Temple's bound by hand for the lowest S level of charges −2, −1, +8 with masses 4, 1, ∞

Particles 1, 2 and 3 have charges −2, −1, +8 and masses 4, 1, ∞, and move in continuous space. With ħ = 1,
H = p₁²/8 + p₂²/2 − 16/r₁ − 8/r₂ + 2/r₁₂,
where r₁ and r₂ are measured from particle 3.
The S sector has L = 0 and even parity. Its continuum starts at E∞ = −512, the 1s energy of the pair (1, 3). Enclose its lowest level E₁ with a single exponential, relative to the binding energy B = E∞ − E₁.

Bounds are rounded outwards (lower ones down, upper ones up). Gaps and the final percentages come from the printed numbers.

The next level. Removing the positive term 2/r₁₂ lowers the first levels to −544 (1s1s), −520 (1s2s) and −515.55… (1s3s). On 1s1s and 1s2s, r₁₂ has the matrix D ≈ [0.1894, −0.06944; −0.06944, 0.7505], and by Cauchy–Schwarz 1/r₁₂ is at least the operator that is D⁻¹ on them and 0 elsewhere (Bazley's projection). Adding 2D⁻¹ to their energies gives [−533.07, 1.01; 1.01, −517.24], with eigenvalues −533.13 and −517.18. 1s3s and the higher states stay put, so, rounding down, E₂ ≥ −517.2. With no level in between, (H − E₁)(H + 517.2) ≥ 0, which is Temple's E₁ ≥ ⟨H⟩ − σ²/(−517.2 − ⟨H⟩) for a state with ⟨H⟩ < −517.2 and variance σ².

An uncorrelated function. Take φ = exp(−64r₁ − 6r₂), with θᵢ the angle at particle i:
Hφ/φ = −530 − 2/r₂ + 2/r₁₂.
Here ⟨1/r₂⟩ = 6 and ⟨1/r₁₂⟩ ≈ 5.91562, so ⟨H⟩ ≈ −530.00000 − 12.00000 + 11.83124 = −530.16876, which rounds up to −530.1687. Also ⟨1/r₁₂²⟩ ≈ 67.7740, ⟨1/r₂²⟩ = 72 and ⟨1/(r₂r₁₂)⟩ = 77184/1225. The covariances of 1/r₂ and 1/r₁₂ are
[36.000, 27.514; 27.514, 32.779].
Weighted by the coefficients in Hφ/φ, the diagonal gives 144.00 + 131.12 and the cross terms −220.11, so σ² ≈ 55.01. Subtracting 55.01/12.9687 gives −534.42 ≤ E₁ ≤ −530.1687.

A correlated function. Take φ = exp(−64r₁ − 6.5r₂ + 0.35r₁₂):
Hφ/φ ≈ −533.202 − 1.5/r₂ + 1.5625/r₁₂ + 5.6 cos θ₁ + 2.275 cos θ₂.
Here ⟨1/r₂⟩ ≈ 6.155, ⟨1/r₁₂⟩ ≈ 6.054, ⟨cos θ₁⟩ ≈ 0.1001 and ⟨cos θ₂⟩ ≈ 0.9853, so ⟨H⟩ ≈ −533.202 − 9.233 + 9.459 + 0.561 + 2.242 = −530.173, which rounds up to −530.17. The covariances of 1/r₂, 1/r₁₂, cos θ₁ and cos θ₂ are
[38.0, 28.7, 0.449, −0.209; 28.7, 34.1, −0.0197, −0.194; 0.449, −0.0197, 0.331, −0.00303; −0.209, −0.194, −0.00303, 0.00365].
Weighted by the coefficients in Hφ/φ, the diagonal gives 85.5 + 83.3 + 10.4 + 0.02 and the cross terms −142.4, so σ² ≈ 36.8. Subtracting 36.8/12.97 gives −533.01 ≤ E₁ ≤ −530.17.

For scale, a separate calculation with 111 Hylleraas terms gives −530.19029 ≤ E₁ ≤ −530.18951, whose upper end gives B ≈ 18.2. These are several choices of exp(−αr₁ − βr₂ + γr₁₂), some tuned on a coarse grid:
choice | α, β, γ | E₁ ≤ | σ² | E₁ ≥ | gap/B
hydrogenic | 64, 8, 0 | −528.37 | 223 | −548.4 | 1.1
tuned for ⟨H⟩ at γ = 0 | 64, 6, 0 | −530.1687 | 55.01 | −534.42 | 0.23
tuned for Temple at γ = 0 | 64, 6, 0 | −530.1687 | 55.01 | −534.42 | 0.23
tuned for ⟨H⟩ | 64, 6.5, 0.35 | −530.17 | 36.8 | −533.01 | 0.16
tuned for Temple | 64, 6.5, 0.35 | −530.17 | 36.8 | −533.01 | 0.16
exact cusps | 64, 8, 1.6 | −529.85 | 214 | −546.8 | 0.93

One more term, ψ = (1 + t f) exp(−64r₁ − 6.5r₂ + 0.35r₁₂), with t chosen for the lower bound:
f | t | E₁ ≤ | σ² | E₁ ≥ | gap/B
r₁₂² | −0.31 | −530.14 | 33.92 | −532.77 | 0.14
r₁r₂ cos θ₃ | 0.87 | −530.178 | 31.45 | −532.61 | 0.13
r₂² | 2.2 | −529.72 | 36.81 | −532.67 | 0.16
The table leaves out f = r₁₂, (r₁ − r₂)², r₁r₂, r₁, r₂ and (r₁₂ − r₂), each of which removes under 3% of the lower bound's error. For f = r₁r₂ cos θ₃, in Lehmann's form, E₁ ≥ −517.2 + ‖(H + 517.2)ψ‖²/⟨ψ|H + 517.2|ψ⟩ ≈ −517.2 − (205.1 − 11.94t + 6.880t²)/(12.97 + 0.01551t − 0.01002t²), which at t = 0.87 is at least −532.61.

Measured from −530.18951, that function's upper bound is 0.063% of B higher and its lower bound 13% lower, against 76% without repulsion. Bazley's small matrix itself gives E₁ ≥ −533.2, which is 17% lower.